Two-electron density-matrix bounds for HBF⁻ with B–F at 2.4 Å, (10e, 8o)

The model geometry is Cs, with these bond lengths in Å: B–F 1.39; B–H 1.32. Angle: H–B–F 102°. From there B–F is set to 2.4 Å, the pieces moving rigidly. H is the Coulomb Hamiltonian of 10 electrons in the 8 natural orbitals of a ¹A′ CASSCF/cc-pVDZ solution, with 3 inner orbitals (3 a′) kept full. This finite model is defined by its integrals in double precision, and its lower bounds say nothing about the continuum.

Orbitals (Cs labels; main atomic weights; outer means beyond the valence shells):
1 (a′): on B; B 2s 83%, B 2p 11%
2 (a′): F 2s
3 (a′): F 2p
4 (a″): F 2pπ
5 (a′): on F; F 2p 84%, B 2p 10%
6 (a′): partly outer F p
7 (a″), 8 (a′): outer F p

The determinant Φ with occupations |22222000⟩ lies at −124.5429 hartree. E is H's lowest singlet eigenvalue, in millihartree (mEh) from there, and −E will be called the correlation energy. How closely does each positivity condition bound E, and what does it forbid?

Energy bounds are rounded outwards (lower ones down, upper ones up). The gaps and percentages that follow come from the printed numbers, and are rounded down where marked ≥.

⟨H⟩ is linear in the one- and two-electron density matrices (the moments), so its minimum under conditions that every state obeys is a lower bound, here certified in interval arithmetic. The minimizing moments are called the optimum. With annihilators a, occupations n = a†a and their total N, ⟨B†B⟩ ≥ 0 for any linear combination B of monomials aa (D), a†a† (Q) or a†a (G). For aaa (T1) or a†aa (T2), the three-electron terms cancel in ⟨B†B + BB†⟩ ≥ 0. The moments are spin-invariant, and obey the sum rules ⟨X(N − 10)⟩ = ⟨XS_z⟩ = 0 for X = 1 or a†a. So the 10 electrons form 15 singlet and 30 triplet pairs, and the 6 holes 6 and 9. The 616 distinct moments fill blocks of these sizes.
operators | A′ | A″
D, Q, spin 0 | 24 | 12
D, Q, spin 1 | 16 | 12
G, spin 0 | 40 | 24
G, spin 1 | 40 | 24
T1, spin 1/2 | 94 | 74
T1, spin 3/2 | 26 | 30
T2, spin 1/2 | 288 | 224
T2, spin 3/2 | 120 | 104

H couples Φ by V = 201 mEh to a function with occupations |22220200⟩ that lies Δ = 1864 above it, so those two alone reach about Δ/2 − √(V² + Δ²/4) = −21. Full CI (616 ¹A′ functions) gives a state Ψ with the leading weights |22222000⟩ 0.970, |22220200⟩ 0.0071, |22211110⟩ 0.0063, |22121101⟩ 0.0057, |22112011⟩ 0.0045, |22202020⟩ 0.0027 and occupations 2.000, 1.999, 1.984, 1.983, 1.973, 0.028, 0.017, 0.016. Ψ proves E ≤ −100.055 and is numerically exact, so a lower bound's gap to that is its own slack. Among cheaper upper bounds, CISD (76 functions) gives −96.4, CISDT (242 functions) gives −96.9 and CISDTQ (471 functions) gives −99.989.

In the ladder, Pauli caps each spin orbital at one electron. An eigenvalue is the least value of a condition's mean square over B with coefficients of norm 1, and the last column has those below −10⁻⁵ of the next two conditions, at each optimum.
conditions | E ≥ | gap | gap over −E | seconds | eigenvalues
D | −9621 | 9520.945 | 9516% | 0.5 | Q −4.0, G −20
D+Pauli | −5954 | 5853.945 | 5851% | 0.4 | Q −1.0, G −6.1
DQ | −586 | 485.945 | 486% | 0.5 | G −0.82, T1 −0.16
DG | −111.69 | 11.635 | 12% | 0.8 | Q −0.018, T1 −0.011
DQG | −102.27 | 2.215 | 2.2% | 0.9 | T1 −0.00058, T2 −0.00081
DQG+T1 | −101.869 | 1.814 | 1.8% | 1.6 | T2 −0.00045
DQG+T2 | −100.262 | 0.207 | 0.21% | 11 | –
DQG+T1+T2 | −100.262 | 0.207 | 0.21% | 11 | –

D alone lets orbital 1 [on B] hold 4.99 electrons, and Pauli closes 39% of the D gap.

The D+Pauli optimum violates Q, for example on orbital 1 [on B]. For B = a†₁↑a†₁↓, B†B = (1−n₁↑)(1−n₁↓) = 1 − n₁↑ − n₁↓ + n₁↑n₁↓ has the rounded mean 0.000 in Ψ, but −0.997 in that optimum. In all, Q closes 92% of the D+Pauli gap. Imposing this inequality alone gives E ≥ −5145, or 15% of the gain from Q.

The DQ optimum violates G, for example on orbitals 3 [F 2p], 5 [on F], 6 [partly outer F p] and 8 [outer F p]. Take B₁ = a†₈↑a₃↑, B₂ = a†₆↓a₅↓ and B₃ = a†₅↑a₆↑.
rounded mean of | Ψ | DQ
B₁†B₁ = n₃↑(1−n₈↑) = n₃↑ − n₃↑n₈↑ | 0.992 | 0.933
B₂†B₂ = n₅↓(1−n₆↓) = n₅↓ − n₅↓n₆↓ | 0.986 | 0.933
B₃†B₃ = (1−n₅↑)n₆↑ = n₆↑ − n₅↑n₆↑ | 0.013 | 0.067
B₁†B₂ = a†₃↑a₈↑a†₆↓a₅↓ = −a†₃↑a†₆↓a₈↑a₅↓ | −0.007 | −0.001
B₁†B₃ = a†₃↑a₈↑a†₅↑a₆↑ = −a†₃↑a†₅↑a₈↑a₆↑ | 0.032 | 0.249
B₂†B₃ = a†₅↓a₆↓a†₅↑a₆↑ = a†₅↑a†₅↓a₆↓a₆↑ | −0.085 | −0.250
For B = B₁ − B₂ − 3B₃, the last column gives ⟨B†B⟩ = 0.933 + 0.933 + 9×0.067 + 2×0.001 − 6×0.249 − 6×0.250 = −0.523, against 1.407 in Ψ. In all, G closes 99.5% of the DQ gap. Imposing this 3×3 block alone gives E ≥ −553, or 6.8% of the gain from G. All of G on these 4 orbitals gives E ≥ −398, or 39% of that gain.

The DG optimum violates Q, for example on orbitals 2 [F 2s], 5 [on F] and 6 [partly outer F p]. Take B₁ = a†₆↑a†₆↓, B₂ = a†₅↑a†₅↓ and B₃ = a†₂↑a†₂↓.
rounded mean of | Ψ | DG
B₁†B₁ = (1−n₆↑)(1−n₆↓) = 1 − n₆↑ − n₆↓ + n₆↑n₆↓ | 0.9799 | 0.9790
B₂†B₂ = (1−n₅↑)(1−n₅↓) = 1 − n₅↑ − n₅↓ + n₅↑n₅↓ | 0.0075 | 0.0086
B₃†B₃ = (1−n₂↑)(1−n₂↓) = 1 − n₂↑ − n₂↓ + n₂↑n₂↓ | 0.0002 | 0.0011
B₁†B₂ = a₆↓a₆↑a†₅↑a†₅↓ = a†₅↑a†₅↓a₆↓a₆↑ | −0.0846 | −0.0940
B₁†B₃ = a₆↓a₆↑a†₂↑a†₂↓ = a†₂↑a†₂↓a₆↓a₆↑ | −0.0087 | −0.0392
B₂†B₃ = a₅↓a₅↑a†₂↑a†₂↓ = a†₂↑a†₂↓a₅↓a₅↑ | 0.0009 | −0.0018
For B = B₁ + 5B₂ + 5B₃, the last column gives ⟨B†B⟩ = 0.9790 + 25×0.0086 + 25×0.0011 − 10×0.0940 − 10×0.0392 − 50×0.0018 = −0.2005, against 0.2844 in Ψ. In all, Q closes 81% of the DG gap. Imposing this 3×3 block alone gives E ≥ −110.45, or 13% of the gain from Q. All of Q on these 3 orbitals gives E ≥ −110.03, or 18% of that gain.

The DQG optimum violates T1, for example on orbitals 3 [F 2p], 4 [F 2pπ] and 8 [outer F p]. For B = a₈↑a₄↑a₃↑ (braces are anticommutators), {B†, B} = n₃↑n₄↑n₈↑ + (1−n₃↑)(1−n₄↑)(1−n₈↑) = 1 − n₃↑ − n₄↑ − n₈↑ + n₃↑n₄↑ + n₃↑n₈↑ + n₄↑n₈↑ has the mean 0.0002 in Ψ, but −0.0002 in that optimum. In all, T1 closes 18% of the DQG gap. Imposing this inequality alone gains next to nothing. All of T1 on these 3 orbitals gives E ≥ −102.25, or 5.0% of the gain from T1.

The DQG optimum violates T2, for example on orbitals 3 [F 2p] and 7, 8 [outer F p]. For B = a†₇↑a₈↑a₃↑, {B†, B} = n₃↑(1−n₇↑)n₈↑ + (1−n₃↑)n₇↑(1−n₈↑) = n₇↑ − n₃↑n₇↑ + n₃↑n₈↑ − n₇↑n₈↑ has the mean 0.0004 in Ψ, but −0.0002 in that optimum. In all, T2 closes 91% of the DQG gap. Imposing this inequality alone gains next to nothing. All of T2 on these 3 orbitals gives E ≥ −102.21, or 3.0% of the gain from T2.

The DQG+T1 optimum violates T2, for example on orbitals 2 [F 2s] and 4 [F 2pπ]. For B = a†₂↓a₄↓a₂↑, {B†, B} = n₂↑(1−n₂↓)n₄↓ + (1−n₂↑)n₂↓(1−n₄↓) = n₂↓ − n₂↑n₂↓ + n₂↑n₄↓ − n₂↓n₄↓ has the mean 0.00004 in Ψ, but −0.00005 in that optimum. In all, T2 closes 89% of the DQG+T1 gap. Imposing this inequality alone gives E ≥ −101.854, or 0.9% of the gain from T2. All of T2 on these 2 orbitals gives E ≥ −101.849, or 1.2% of that gain.

The optima's moments, here and above, are uncertified. In this selection, n with no arrow counts both spins, and S is an orbital's spin.
rounded mean of | Ψ | DQG+T1+T2 | DQG+T1 | DQG | DQ
n₁ | 2.000 | 2.000 | 2.000 | 2.000 | 2.000
n₂ | 1.999 | 1.999 | 1.999 | 1.999 | 2.000
n₃ | 1.984 | 1.984 | 1.983 | 1.983 | 1.866
n₄ | 1.983 | 1.983 | 1.982 | 1.982 | 1.866
n₅ | 1.973 | 1.973 | 1.972 | 1.971 | 1.866
n₆ | 0.028 | 0.028 | 0.029 | 0.030 | 0.134
n₇ | 0.017 | 0.017 | 0.018 | 0.018 | 0.134
n₈ | 0.016 | 0.016 | 0.017 | 0.017 | 0.134
a†₆↑a†₆↓a₅↓a₅↑ | −0.085 | −0.085 | −0.089 | −0.090 | −0.250
a†₇↑a†₇↓a₄↓a₄↑ | −0.053 | −0.054 | −0.055 | −0.055 | −0.250
a†₈↑a†₈↓a₃↓a₃↑ | −0.051 | −0.051 | −0.053 | −0.054 | −0.250
S₅·S₆ | −0.009 | −0.008 | −0.008 | −0.008 | −0.001
S₄·S₇ | −0.008 | −0.008 | −0.008 | −0.008 | −0.001

So −100.262 ≤ E ≤ −100.055. CISD provably holds at least 96.4/102.27 ≥ 94.2% of the correlation energy by DQG, and 96.4/100.262 ≥ 96.1% by DQG+T1+T2.